Two-electron density-matrix bounds for doublet TaH₂ with H1–Ta–H2 at 150°, (7e, 8o)

The model geometry, chosen for the doublet, is C2v, with these bond lengths in Å: each Ta–H 1.76. Angle: H1–Ta–H2 122°. From there the angle H1–Ta–H2 is set to 150°. H is the Coulomb Hamiltonian of 7 electrons in the 8 natural orbitals of a ²A₁ CASSCF/def2-SVP (core potential on Ta) solution, with 4 inner orbitals (2 a₁, 1 b₁, 1 b₂) kept full. This finite model is defined by its integrals in double precision, and its lower bounds say nothing about the continuum.

Orbitals (C2v labels; main atomic weights; outer means beyond the valence shells):
1 (a₁): σ(Ta–H); H 1s 58%, Ta 5d 33%
2 (b₂): σ(Ta–H); H 1s 81%, Ta 5d 16%
3 (a₁): on Ta; Ta 6s 50%, Ta 5d 45%
4 (a₁): Ta 5d
5 (b₁): outer Ta p
6 (a₂): Ta 5d
7 (a₁): σ*(Ta–H); Ta 6s 37%, H 1s 36%
8 (b₂): partly outer

The determinant Φ with occupations |22210000⟩ and unpaired spins up lies at −57.3842 hartree. E is H's lowest doublet eigenvalue, in millihartree (mEh) from there, and −E will be called the correlation energy. How closely does each positivity condition bound E, and what does it forbid?

Energy bounds are rounded outwards (lower ones down, upper ones up). The gaps and percentages that follow come from the printed numbers, and are rounded down where marked ≥.

⟨H⟩ is linear in the one- and two-electron density matrices (the moments), so its minimum under conditions that every state obeys is a lower bound, here certified in interval arithmetic. The minimizing moments are called the optimum. With annihilators a, occupations n = a†a and their total N, ⟨B†B⟩ ≥ 0 for any linear combination B of monomials aa (D), a†a† (Q) or a†a (G). For aaa (T1) or a†aa (T2), the three-electron terms cancel in ⟨B†B + BB†⟩ ≥ 0. With S_z = S = 1/2, the sum rules are ⟨X(N↑ − 4)⟩ = ⟨X(N↓ − 3)⟩ = ⟨XS₊⟩ = 0 for X = 1 or a†a. They fix 6 ↑↑, 12 ↑↓ and 3 ↓↓ electron pairs, and 6, 20 and 10 hole pairs. The 840 distinct moments fill blocks of these sizes.
operators | A₁ | A₂ | B₁ | B₂
D, Q, ΔS_z = 0 | 22 | 12 | 12 | 18
D, Q, ΔS_z = ±1 | 7 | 6 | 6 | 9
G, ΔS_z = 0 | 44 | 24 | 24 | 36
G, ΔS_z = ±1 | 22 | 12 | 12 | 18
T1, ΔS_z = ±1/2 | 58 | 52 | 52 | 62
T1, ΔS_z = ±3/2 | 10 | 15 | 15 | 16
T2, ΔS_z = ±1/2 | 206 | 164 | 164 | 202
T2, ΔS_z = ±3/2 | 58 | 52 | 52 | 62

H couples Φ by V = 86 mEh to a function with occupations |22012000⟩ that lies Δ = 668 above it, so those two alone reach about Δ/2 − √(V² + Δ²/4) = −11. Full CI (608 ²A₁ functions) gives a state Ψ with the leading weights |22210000⟩ 0.941, |22012000⟩ 0.014, |11210011⟩ 0.011, |22010200⟩ 0.0089, |20210020⟩ 0.0041, |22100200⟩ 0.0039 and occupations 1.975, 1.969, 1.943, 0.994, 0.035, 0.030, 0.029, 0.024. Ψ proves E ≤ −47.7660 and is numerically exact, so a lower bound's gap to that is its own slack. Among cheaper upper bounds, CISD (71 functions) gives −45.87, CISDT (248 functions) gives −46.14 and CISDTQ (475 functions) gives −47.744, with excitations counted by orbital occupations.

In the ladder, Pauli caps each spin orbital at one electron. An eigenvalue is the least value of a condition's mean square over B with coefficients of norm 1, and the last column has those below −10⁻⁵ of the next two conditions, at each optimum.
conditions | E ≥ | gap | gap over −E | seconds | eigenvalues
D | −2555 | 2507.234 | 5249% | 0.8 | Q −2.5, G −8.9
D+Pauli | −1068 | 1020.234 | 2136% | 0.8 | Q −1.0, G −4.2
DQ | −114.3 | 66.534 | 139% | 0.4 | G −0.26, T1 −0.16
DG | −56.70 | 8.934 | 19% | 0.6 | Q −0.033, T1 −0.036
DQG | −54.22 | 6.454 | 14% | 1.1 | T1 −0.014, T2 −0.023
DQG+T1 | −50.30 | 2.534 | 5.3% | 3.4 | T2 −0.0084
DQG+T2 | −47.8470 | 0.0810 | 0.17% | 11 | T1 −0.00005
DQG+T1+T2 | −47.8450 | 0.0790 | 0.17% | 13 | –

D alone lets orbital 2 [σ(Ta–H)] hold 3.31 electrons, and Pauli closes 59% of the D gap.

The D+Pauli optimum violates Q, for example on orbitals 1, 2 [σ(Ta–H)]. Take B₁ = a†₁↑a†₂↓ and B₂ = a†₁↓a†₂↑.
rounded mean of | Ψ | D+Pauli
B₁†B₁ = (1−n₁↑)(1−n₂↓) = 1 − n₁↑ − n₂↓ + n₁↑n₂↓ | 0.006 | 0.039
B₂†B₂ = (1−n₁↓)(1−n₂↑) = 1 − n₁↓ − n₂↑ + n₁↓n₂↑ | 0.006 | −0.048
B₁†B₂ = a₂↓a₁↑a†₁↓a†₂↑ = a†₁↓a†₂↑a₂↓a₁↑ | −0.006 | 0.868
The last column's −0.048 for B₂ is already impossible, and the cross term makes it worse. For B = B₁ − B₂, ⟨B†B⟩ = 0.039 − 0.048 − 2×0.868 = −1.745, against 0.024 in Ψ. In all, Q closes 93% of the D+Pauli gap. Imposing this 2×2 block alone gives E ≥ −890, or 19% of the gain from Q. All of Q on these 2 orbitals gives E ≥ −677, or 41% of that gain.

The DQ optimum violates G, for example on orbitals 3 [on Ta] and 5 [outer Ta p]. Take B₁ = a†₅↓a₃↓ and B₂ = a†₃↑a₅↑.
rounded mean of | Ψ | DQ
B₁†B₁ = n₃↓(1−n₅↓) = n₃↓ − n₃↓n₅↓ | 0.968 | 0.738
B₂†B₂ = (1−n₃↑)n₅↑ = n₅↑ − n₃↑n₅↑ | 0.015 | 0.002
B₁†B₂ = a†₃↓a₅↓a†₃↑a₅↑ = a†₃↑a†₃↓a₅↓a₅↑ | −0.120 | −0.279
In the last column the cross term's size exceeds the Cauchy–Schwarz limit √(0.738×0.002) = 0.038. For B = B₁ + 2B₂, ⟨B†B⟩ = 0.738 + 4×0.002 − 4×0.279 = −0.370, against 0.548 in Ψ. In all, G closes 90% of the DQ gap. Imposing this 2×2 block alone gives E ≥ −111.9, or 4.0% of the gain from G. All of G on these 2 orbitals gives E ≥ −105.9, or 14% of that gain.

The DG optimum violates Q, for example on orbitals 2 [σ(Ta–H)], 6 [Ta 5d] and 7 [σ*(Ta–H)]. Take B₁ = a†₇↑a†₇↓, B₂ = a†₆↑a†₆↓ and B₃ = a†₂↑a†₂↓.
rounded mean of | Ψ | DG
B₁†B₁ = (1−n₇↑)(1−n₇↓) = 1 − n₇↑ − n₇↓ + n₇↑n₇↓ | 0.979 | 0.981
B₂†B₂ = (1−n₆↑)(1−n₆↓) = 1 − n₆↑ − n₆↓ + n₆↑n₆↓ | 0.984 | 0.950
B₃†B₃ = (1−n₂↑)(1−n₂↓) = 1 − n₂↑ − n₂↓ + n₂↑n₂↓ | 0.008 | 0.006
B₁†B₂ = a₇↓a₇↑a†₆↑a†₆↓ = a†₆↑a†₆↓a₇↓a₇↑ | 0.003 | 0.016
B₁†B₃ = a₇↓a₇↑a†₂↑a†₂↓ = a†₂↑a†₂↓a₇↓a₇↑ | −0.065 | −0.072
B₂†B₃ = a₆↓a₆↑a†₂↑a†₂↓ = a†₂↑a†₂↓a₆↓a₆↑ | −0.015 | −0.084
For B = B₁ + B₂ + 9B₃, the last column gives ⟨B†B⟩ = 0.981 + 0.950 + 81×0.006 + 2×0.016 − 18×0.072 − 18×0.084 = −0.359, against 1.177 in Ψ. In all, Q closes 28% of the DG gap. Imposing this 3×3 block alone gives E ≥ −56.64, or 2.4% of the gain from Q. All of Q on these 3 orbitals gives E ≥ −56.64, or 2.4% of that gain.

The DQG optimum violates T1, for example on orbitals 1, 2 [σ(Ta–H)], 5 [outer Ta p], 6 [Ta 5d] and 7 [σ*(Ta–H)]. Take B₁ = a₇↓a₅↑a₂↑ and B₂ = a₇↓a₆↑a₁↑ (braces are anticommutators).
rounded mean of | Ψ | DQG
{B₁†, B₁} = n₂↑n₅↑n₇↓ + (1−n₂↑)(1−n₅↑)(1−n₇↓) = 1 − n₂↑ − n₅↑ − n₇↓ + n₂↑n₅↑ + n₂↑n₇↓ + n₅↑n₇↓ | 0.0076 | 0.0046
{B₂†, B₂} = n₁↑n₆↑n₇↓ + (1−n₁↑)(1−n₆↑)(1−n₇↓) | 0.0049 | 0.0001
{B₁†, B₂} = [n₇↓ + (1−n₇↓)]a†₂↑a†₅↑a₆↑a₁↑ = a†₂↑a†₅↑a₆↑a₁↑ | −0.0001 | −0.0051
In the last column the cross term's size exceeds the Cauchy–Schwarz limit √(0.0046×0.0001) = 0.0007. For B = B₁ + B₂, ⟨B†B + BB†⟩ = 0.0046 + 0.0001 − 2×0.0051 = −0.0055, against 0.0123 in Ψ. In all, T1 closes 61% of the DQG gap. Imposing this 2×2 block alone gives E ≥ −54.20, or 0.5% of the gain from T1. All of T1 on these 5 orbitals gives E ≥ −54.05, or 4.3% of that gain.

The DQG optimum violates T2, for example on orbitals 1 [σ(Ta–H)] and 5 [outer Ta p]. For B = a†₅↓a₅↑a₁↓, {B†, B} = n₁↓n₅↑(1−n₅↓) + (1−n₁↓)(1−n₅↑)n₅↓ = n₅↓ + n₁↓n₅↑ − n₁↓n₅↓ − n₅↑n₅↓ has the mean 0.001 in Ψ, but −0.003 in that optimum. In all, T2 closes 99% of the DQG gap. Imposing this inequality alone gives E ≥ −54.19, or 0.5% of the gain from T2. All of T2 on these 2 orbitals gives E ≥ −54.18, or 0.6% of that gain.

The DQG+T1 optimum violates T2, for example on orbitals 7 [σ*(Ta–H)] and 8 [partly outer]. For B = a†₇↓a₈↑a₇↑, {B†, B} = n₇↑(1−n₇↓)n₈↑ + (1−n₇↑)n₇↓(1−n₈↑) = n₇↓ − n₇↑n₇↓ + n₇↑n₈↑ − n₇↓n₈↑ has the mean 0.0002 in Ψ, but −0.0010 in that optimum. In all, T2 closes 97% of the DQG+T1 gap. Imposing this inequality alone gives E ≥ −50.28, or 0.8% of the gain from T2. All of T2 on these 2 orbitals gives E ≥ −50.23, or 2.9% of that gain.

The optima's moments, here and above, are uncertified. In this selection, n with no arrow counts both spins, and S is an orbital's spin.
rounded mean of | Ψ | DQG+T1+T2 | DQG+T1 | DQG | DQ
n₁ | 1.975 | 1.975 | 1.972 | 1.968 | 1.902
n₂ | 1.969 | 1.969 | 1.964 | 1.964 | 1.858
n₃ | 1.943 | 1.942 | 1.928 | 1.909 | 1.658
n₄ | 0.994 | 0.994 | 0.994 | 0.992 | 0.989
n₅ | 0.035 | 0.035 | 0.037 | 0.040 | 0.110
n₆ | 0.030 | 0.031 | 0.048 | 0.063 | 0.366
n₇ | 0.029 | 0.029 | 0.030 | 0.034 | 0.063
n₈ | 0.024 | 0.024 | 0.027 | 0.030 | 0.054
a†₅↑a†₅↓a₃↓a₃↑ | −0.120 | −0.120 | −0.122 | −0.124 | −0.279
a†₆↑a†₆↓a₃↓a₃↑ | −0.094 | −0.095 | −0.087 | −0.087 | −0.111
a†₇↑a†₇↓a₂↓a₂↑ | −0.065 | −0.065 | −0.067 | −0.073 | −0.098
S₇·S₈ | −0.009 | −0.009 | −0.008 | −0.006 | −0.026
S₁·S₂ | −0.009 | −0.009 | −0.007 | −0.004 | −0.005

So −47.8450 ≤ E ≤ −47.7660. CISD provably holds at least 45.87/54.22 ≥ 84.5% of the correlation energy by DQG, and 45.87/47.8450 ≥ 95.8% by DQG+T1+T2.